Quantum bond vibrations in a C₁₈H₁₂ skeleton with two five-membered rings, one six-membered ring and one eight-membered ring

In a Su–Schrieffer–Heeger model without Coulomb terms, 18 π electrons in all, each of spin ½, move on 18 carbon atoms, bonded along 1–2–3–4–5–6–7–8–1, 3–18–17–16–15–4, 5–11–12–13–14–10–11, 6–9–10. The one-electron matrix h has −t on each of the 21 bonds, and each t is the coordinate of its own untruncated oscillator, with the potential (t − 1)²/κ and the quantum ω. In units of an unstrained bond's hopping, κ = 0.5 and ω = 0.1. Enclose the ground energy E, counted from the free oscillators' zero-point energy.

Bounds are rounded outwards (lower ones down, upper ones up), and both terms of a bond's energy are rounded so as to lower it. The tables' gaps come from the printed numbers.

At t = 1, det(x + h) = x¹⁸ − 21x¹⁶ + 180x¹⁴ − 4x¹³ − 818x¹² + 52x¹¹ + 2138x¹⁰ − 254x⁹ − 3246x⁸ + 586x⁷ + 2726x⁶ − 648x⁵ − 1098x⁴ + 296x³ + 140x² − 28x − 1. The occupied Hückel levels are −2.524, −2.150, −1.781, −1.558, −1.307, −1.097, −0.863, −0.686, −0.214, which before rounding give −24.362. A Lewis structure that doubles 1–2, 3–18, 4–15, 5–11, 6–9, 7–8, 10–14, 12–13, 16–17, at t = 1.5, gives E ≤ −9·2.5 = −22.5.

At any geometry the electrons' energy is at least −tr|X|, with X = h − μ, and tr|X| ≤ tr(A + XA⁻¹X)/2 for every matrix A > 0. That is quadratic in the t's, so H lies above a set of softened harmonic oscillators. For μ = 0 and a diagonal A, each atom adds −A/2. A bond gains −ct², with c the mean of 1/A on its two atoms, and its ground energy is −c/(1 − κc) + (ω/2)(√(1 − κc) − 1).
A = 2, as in McClelland's bound, gives E ≥ −18·1 − 21(0.6667 + 0.0067) = −32.1414. Better, take A = 1.9 on the twelve atoms with two bonds and 2.3 on the six atoms with three bonds:
eight bonds of type 2–2: c = 10/19, 1 − κc = 14/19, energy −0.7143 − 0.0071
eight bonds of type 2–3: c = 210/437, 1 − κc = 332/437, energy −0.6326 − 0.0065
five bonds of type 3–3: c = 10/23, 1 − κc = 18/23, energy −0.5556 − 0.0058
So E ≥ −(12·1.9 + 6·2.3)/2 − 8·0.7214 − 8·0.6391 − 5·0.5614 = −31.991.

From above, relaxing the bonds to t = 1 + κp, with p the bond order, moves the levels to −3.20, −2.78, −2.34, −2.02, −1.70, −1.44, −1.13, −0.87, −0.37, at an elastic cost of 3.687. From the unrounded levels, that determinant gives E ≤ −28.012, and mixing in states with one phonon and one electron–hole pair gives E ≤ −28.074 (30 ms). The unrounded levels' HOMO–LUMO gap goes from 0.246 to 0.453. The tables give upper minus lower bound relative to the upper bound's gain over Hückel, here 3.712. The choice A = |X|, with μ at the Fermi level, makes the inequality exact at one geometry. At the relaxed one its diagonal is 1.70, 1.63, 2.00, 2.00, 1.83, 1.97, 1.64, 1.68, 1.55, 1.97, 1.94, 1.60, 1.71, 1.57, 1.71, 1.75, 1.74, 1.71. The first two rows are worked above, and each later bound is a separate certificate with a full matrix A.
A | E ≥ | gap
a number | −32.1414 | 110%
by number of bonds | −31.991 | 106%
|X| with every t ≈ 1.29 | no bound: the oscillators are unstable | undefined
|X| at the relaxed geometry | −28.361 | 7.7%
optimized (20 ms) | −28.328 | 6.8%

At the relaxed geometry the comparison potential touches the true one and is convex, so for classical nuclei that geometry is the global minimum (to 10⁻⁶ in energy). The optimized A leaves frequencies of 0.48 to 0.88 times ω. Against the determinant it loses 0.316, 7.7% of that in the potential's minimum and 92.3% in zero-point energy, while the phonon admixture gains 0.062. Uncertified:
bonds | Hückel p | relaxed t | mean t in the lower bound
1–2 | 0.72 | 1.38 | 1.37
1–8 | 0.56 | 1.25 | 1.26
2–3 | 0.50 | 1.23 | 1.23
3–4 | 0.50 | 1.26 | 1.26
3–18 | 0.59 | 1.30 | 1.30
4–5 | 0.49 | 1.24 | 1.23
4–15 | 0.58 | 1.29 | 1.29
5–6 | 0.38 | 1.17 | 1.19
5–11 | 0.57 | 1.31 | 1.28
6–7 | 0.51 | 1.23 | 1.24
6–9 | 0.68 | 1.37 | 1.33
7–8 | 0.71 | 1.38 | 1.37
9–10 | 0.49 | 1.22 | 1.25
10–11 | 0.48 | 1.23 | 1.23
10–14 | 0.61 | 1.33 | 1.30
11–12 | 0.51 | 1.23 | 1.25
12–13 | 0.70 | 1.38 | 1.34
13–14 | 0.60 | 1.27 | 1.30
15–16 | 0.69 | 1.35 | 1.35
16–17 | 0.62 | 1.31 | 1.31
17–18 | 0.69 | 1.35 | 1.34

one change | range of relaxed t | E ≥, relaxed A | E ≥, optimized A | E ≤ | gap
ω = 0.03 | as above | −28.117 | −28.113 | −28.032 | 2.2%
ω = 0.3 | as above | −29.057 | −28.856 | −28.175 | 18%
ω = 0.5 | as above | −29.753 | −29.323 | −28.257 | 27%
ω = 1 | as above | −31.494 | −30.363 | −28.416 | 48%
κ = 0.1 | 1.04 to 1.07 | −25.169 | −25.166 | −25.103 | 8.5%
κ = 0.2 | 1.07 to 1.15 | −25.972 | −25.962 | −25.844 | 8.0%
κ = 0.3 | 1.11 to 1.22 | −26.770 | −26.753 | −26.586 | 7.5%
κ = 1.2 | 1.32 to 2.04 | unstable | −33.866 | −33.394 | 5.2%
κ = 1.5 | 1.37 to 2.35 | unstable | −36.289 | −35.749 | 4.7%